Weighted Anderson clusters for a spin-½ Heisenberg strip with three sites, one heptagon and one octagon per cell

Each cell n ∈ ℤ has spins aₙ, bₙ and cₙ of length ½ (ħ = 1), and

H = Σₙ [aₙ·aₙ₊₁ + aₙ·bₙ₊₁ + cₙ·aₙ₊₂ + bₙ·cₙ₊₁].

Bound the ground-state energy per cell, e, by sharing each coupling among its copies in a finite cluster, equally and then optimally.

Gaps come from the printed, rounded bounds.

If the translates of K add up to H, then e is at least K's lowest level. All bounds are verified and rounded outwards. On the consecutive sites a₁, b₁, c₁, a₂, b₂, c₂, a₃ (written a₁…a₃), equal shares give

K = (1/2) (a₁·a₂ + a₂·a₃) + a₁·b₂ + c₁·a₃ + b₁·c₂.

The sectors of K begin at −2.361 for total spin ½ (14 multiplets), −1.361 for 3/2 (14), −0.25 for 5/2 (6) and 1 for 7/2 (1). The lowest is a root of 16λ³ + 64λ² + 67λ + 12. So e ≥ −2.361.

On c₁…b₄, equal shares give

K = (1/2) (a₂·a₃ + a₃·a₄ + a₂·b₃ + a₃·b₄ + c₁·a₃ + c₂·a₄) + b₂·c₃.

The sectors of K begin at −2.1022 for total spin ½ (42 multiplets), −1.759 for 3/2 (48), −1.291 for 5/2 (27), −0.291 for 7/2 (8) and 1 for 9/2 (1). So e ≥ −2.103.

The lowest multiplet has ⟨a₂·b₃⟩ = −0.69 and ⟨a₃·b₄⟩ = −0.45; ⟨c₁·a₃⟩ = −0.45 and ⟨c₂·a₄⟩ = −0.69. To first order, moving part of a positive coupling to a copy with a higher mean raises the level. Optimizing and rounding gives

K = 0.5 a₂·a₃ + 0.5 a₃·a₄ + a₃·b₄ + c₁·a₃ + b₂·c₃.

The sectors of K begin at −1.9254 for total spin ½, −1.9254 for 3/2, −(9 + √41)/8 ≈ −1.9254 for 5/2, −0.925 for 7/2 and 1 for 9/2. So e ≥ −1.926. These shares leave c₂ and b₃ out altogether. This cluster's −1.925 in the table below uses the shares before rounding.

Matrix-product states of bond dimension χ give e ≤ −0.978 (χ = 2), −1.116 (χ = 4), −1.303 (χ = 8), −1.369 (χ = 16), −1.434 (χ = 32) and −1.450 (χ = 48). For 10 of the 22 clusters tried, picked by their results, the table has the lower bound with equal shares, that level's total spin, and the bound with optimized shares. A gap is the distance to −1.450 as a fraction of |e| ≈ 1.450.

cluster | spins | states | equal shares | total spin | gap | optimized | gap | time
a₁…a₃ | 7 | 128 | −2.361 | ½ | 63% | −2.361 | 63% | 0.02 s
a₁…b₃ | 8 | 256 | −2.343 | 0 | 62% | −2.323 | 60% | 0.04 s
c₁…b₄ | 9 | 512 | −2.103 | ½ | 45% | −1.925 | 33% | 0.05 s
a₁…a₄ | 10 | 1024 | −1.860 | 0 | 28% | −1.815 | 25% | 0.1 s
b₁…b₄ | 10 | 1024 | −1.894 | 1 | 31% | −1.778 | 23% | 0.1 s
c₁…c₄ | 10 | 1024 | −1.894 | 1 | 31% | −1.778 | 23% | 0.1 s
b₁…c₄ | 11 | 2048 | −1.767 | 3/2 | 22% | −1.691 | 17% | 0.2 s
a₁…c₄ | 12 | 4096 | −1.759 | 1 | 21% | −1.689 | 16% | 0.4 s
b₁…b₅ | 13 | 8192 | −1.707 | ½ | 18% | −1.673 | 15% | 0.6 s
a₁…b₅ | 14 | 16384 | −1.698 | 1 | 17% | −1.624 | 12% | 2 s

So −1.624 ≤ e ≤ −1.450. The lower bound comes from the row a₁…b₅, whose shares are listed below. Optimized, b₁…c₄ already beats the −1.698 of 14 spins with equal shares. On b₁…c₄ optimizing gains 0.076. With the rest kept equal, reweighting aₙ·aₙ₊₁ alone recovers under 0.1% of the unrounded gain; aₙ·bₙ₊₁ alone, 6%; cₙ·aₙ₊₂ alone, 6%; bₙ·cₙ₊₁ alone, over 99.9% (separate gains need not add up).

On a₁…b₅, the rounded shares below, listed from left to right, prove e ≥ −1.624. At the optimum, some state of the lowest level gives all copies of a term one mean. The means are uncertified.

term | copies' means at equal shares | new shares | common mean at the optimum | trial state
aₙ·aₙ₊₁ | −0.46, −0.22, −0.13, −0.22 | 0.14, 0.21, 0.36, 0.29 | −0.229 | −0.252
aₙ·bₙ₊₁ | −0.43, −0.25, −0.37, −0.58 | 0.33, 0.19, 0.21, 0.27 | −0.434 | −0.335
cₙ·aₙ₊₂ | −0.54, −0.27, −0.55 | 0.21, 0.46, 0.33 | −0.428 | −0.335
bₙ·cₙ₊₁ | −0.67, −0.39, −0.68 | 0.2, 0.64, 0.16 | −0.533 | −0.527

Periodic rings have the uncertified energies per cell −1.4062 for 3 cells (above [−1.624, −1.450]), −1.2500 for 4 (above) and −1.5119 for 5 (inside).

With coupling J on bₙ·cₙ₊₁, the cluster c₁…b₄ has these rounded best shares. The upper bounds use χ ≤ 16.

J | equal-share bound | shares of aₙ·aₙ₊₁ | aₙ·bₙ₊₁ | cₙ·aₙ₊₂ | e ≥ | e ≤
0.25 | −1.540 | 0.5, 0.5 | 0, 1 | 1, 0 | −1.363 | −1.125
0.5 | −1.728 | 0.5, 0.5 | 0, 1 | 1, 0 | −1.551 | −1.181
1.5 | −2.478 | 0.5, 0.5 | 0, 1 | 1, 0 | −2.301 | −1.691
2 | −2.853 | 0.5, 0.5 | 0, 1 | 1, 0 | −2.676 | −2.042